Building a superpotential for a donor with a Gaussian central cell in four dimensions, one function at a time

In the continuum in four dimensions, H = −½∇² + V(r) in atomic units, with V(r) = −1/r − 8e^(−0.25r²). Bound the lowest level E with ℓ = 0 and with ℓ = 2 by factorizing H. Errors are relative to the binding energy.

Bounds are rounded outwards (lower ones down, upper ones up). Errors come from the printed numbers, unless stated otherwise.

For ℓ = 0 and any φ(r), let A = d/dr − 3/(2r) + φ. On reduced radial functions H = ½A†A + L, where L = V + ½(φ′ + 3φ/r − φ²), so E ≥ inf L (Barta), as A†A ≥ 0. If the solution of Au = 0 has a finite norm and energy, it gives the upper bound ⟨L⟩. Maximizing inf L is a convex problem. Of 27 candidate terms, each step adds the one that does best and can be rounded and proved in interval arithmetic, with near ties going to the shorter formula. A few of the others, picked by rank, are compared with it, using unrounded and uncertified optima. The tables give each step's bounds, L at a few radii, and the time to round and prove the lower bound. Errors are measured from the middle of the node count's interval.

1. Alone, a constant leaves an error of 13%. Using 1/(2 + r) instead would make it 1.5 times as large, and using e^(−0.5r) instead would make it 1.6 times as large. With φ = 2, L = 2/r − 2 − 8e^(−0.25r²) ≥ −6.33, tightest at r ≈ 0.84. Here u = r^(3/2) exp(−2r).
2. Adding r/√(4 + r²) removes 73% of the error. That gain would be 94% as large with r e^(−2r), 82% with r e^(−0.25r²) and under 1% with 1/r. With φ = 0.7 + 2.7r/√(4 + r²), L = 0.05/r − 0.245 + 5.4/√(4 + r²) − 1.89r/√(4 + r²) − 3.645r²/(4 + r²) − 1.35r²/(4 + r²)^(3/2) − 8e^(−0.25r²) ≥ −5.8, tightest at r ≈ 0.70 and ∞. Here u = r^(3/2) exp(−0.7r − 2.7√(4 + r²)).
3. Adding 1/(2 + r) removes 86% of the error. That gain would be 77% as large with e^(−0.5r), 38% with r e^(−0.5r) and under 1% with 1/r. With φ = −5 + 7.16r/√(4 + r²) + 11.6/(2 + r), L = −8.5/r − 12.5 + 14.32/√(4 + r²) + 35.8r/√(4 + r²) + 17.4/(r(2 + r)) + 58/(2 + r) − 25.6328r²/(4 + r²) − 83.056r/((2 + r)√(4 + r²)) − 73.08/(2 + r)² − 3.58r²/(4 + r²)^(3/2) − 8e^(−0.25r²) ≥ −5.635, tightest at r ≈ 1.1.
4. Adding r e^(−4r²) removes 53% of the error. That gain would be 64% as large with e^(−0.5r). With φ = −4.4 + 6.88r/√(4 + r²) + 10.172/(2 + r) + 0.19r e^(−4r²), φ′ = 27.52/(4 + r²)^(3/2) − 10.172/(2 + r)² + 0.19(1 − 8r²)e^(−4r²) and L ≥ −5.621, tightest at r ≈ 0.59 and 1.2.

A validated node count gives −5.608524 < E < −5.608523.
step | lower | error | upper | error | L(0.2) | L(0.55) | L(0.89) | L(1.3) | L(2) | time
1 | −6.33 | 13% | −5.43 | 3.2% | 0.08 | −5.78 | −6.32 | −5.70 | −3.94 | 7 ms
2 | −5.8 | 3.4% | −5.583 | 0.46% | −5.46 | −5.77 | −5.76 | −5.47 | −4.65 | 30 ms
3 | −5.635 | 0.47% | −5.60779 | 0.013% | −5.452 | −5.623 | −5.624 | −5.622 | −5.340 | 80 ms
4 | −5.621 | 0.22% | −5.60820 | 0.0058% | −5.609 | −5.620 | −5.613 | −5.619 | −5.421 | 0.2 s

Refitting without one term multiplies the final unrounded error by 7.4 (a constant), 20 (r/√(4 + r²)), 11 (1/(2 + r)) and 2.1 (r e^(−4r²)). At step 4 the dual optimum (uncertified), the lowest-energy distribution that these terms can't rule out, puts probabilities 0.0184, 0.4213 and 0.5603 at r ≈ 0.1624, 0.5751 and 1.225. Its ⟨r⟩ ≈ 0.932 and ⟨V⟩ ≈ −7.63 compare with the true 0.931 and −7.64.

For ℓ = 2, L = V + ½(φ′ + 7φ/r − φ²).

1. Alone, a constant leaves an error of 25%. Using 1/(5 + r) instead would make it 1.3 times as large, and using e^(−0.2r) instead would make it 1.5 times as large. With φ = 2.2, L = 6.7/r − 2.42 − 8e^(−0.25r²) ≥ −2.54, tightest at r ≈ 1.4. Here u = r^(7/2) exp(−2.2r).
2. Adding r e^(−0.04r²) removes 68% of the error. That gain would be 61% as large with r/(4 + r²). With φ = 1 + 0.91r e^(−0.04r²), L = 2.5/r − 0.5 + 3.64e^(−0.04r²) − 0.91r e^(−0.04r²) − 0.0364r²e^(−0.04r²) − 0.41405r²e^(−0.08r²) − 8e^(−0.25r²) ≥ −2.2, tightest at r ≈ 1.3 and 4.3. Here u = r^(7/2) exp(11.375e^(−0.04r²) − r).
3. Adding r e^(−0.25r²) removes 80% of the error. That gain would be 85% as large with r/(4 + r²). With φ = 0.29 + 1.196r e^(−0.04r²) + 0.42r e^(−0.25r²), L = 0.015/r − 0.04205 + 4.784e^(−0.04r²) − 0.34684r e^(−0.04r²) − 0.04784r²e^(−0.04r²) − 0.715208r²e^(−0.08r²) − 6.32e^(−0.25r²) − 0.1218r e^(−0.25r²) − 0.105r²e^(−0.25r²) − 0.50232r²e^(−0.29r²) − 0.0882r²e^(−0.5r²) ≥ −2.071, tightest at r ≈ 1.5 and 3.9.

A validated node count gives −2.038122 < E < −2.038121.
step | lower | error | upper | error | L(0.6) | L(1.2) | L(1.6) | L(2.1) | L(3) | time
1 | −2.54 | 25% | −1.92 | 5.8% | 1.44 | −2.42 | −2.45 | −1.89 | −1.03 | 8 ms
2 | −2.2 | 7.9% | −2.0332 | 0.24% | −0.75 | −2.17 | −2.13 | −1.93 | −1.92 | 20 ms
3 | −2.071 | 1.6% | −2.03790 | 0.011% | −1.841 | −2.044 | −2.069 | −2.025 | −2.004 | 60 ms

At step 2 the dual optimum (uncertified), the lowest-energy distribution that these terms can't rule out, puts probabilities 0.818 and 0.182 at r ≈ 1.34 and 4.31. Its ⟨r⟩ ≈ 1.88 and ⟨V⟩ ≈ −4.84 compare with the true 1.64 and −4.82.

These factorizations alone put the excitation energy between 3.537 and 3.584.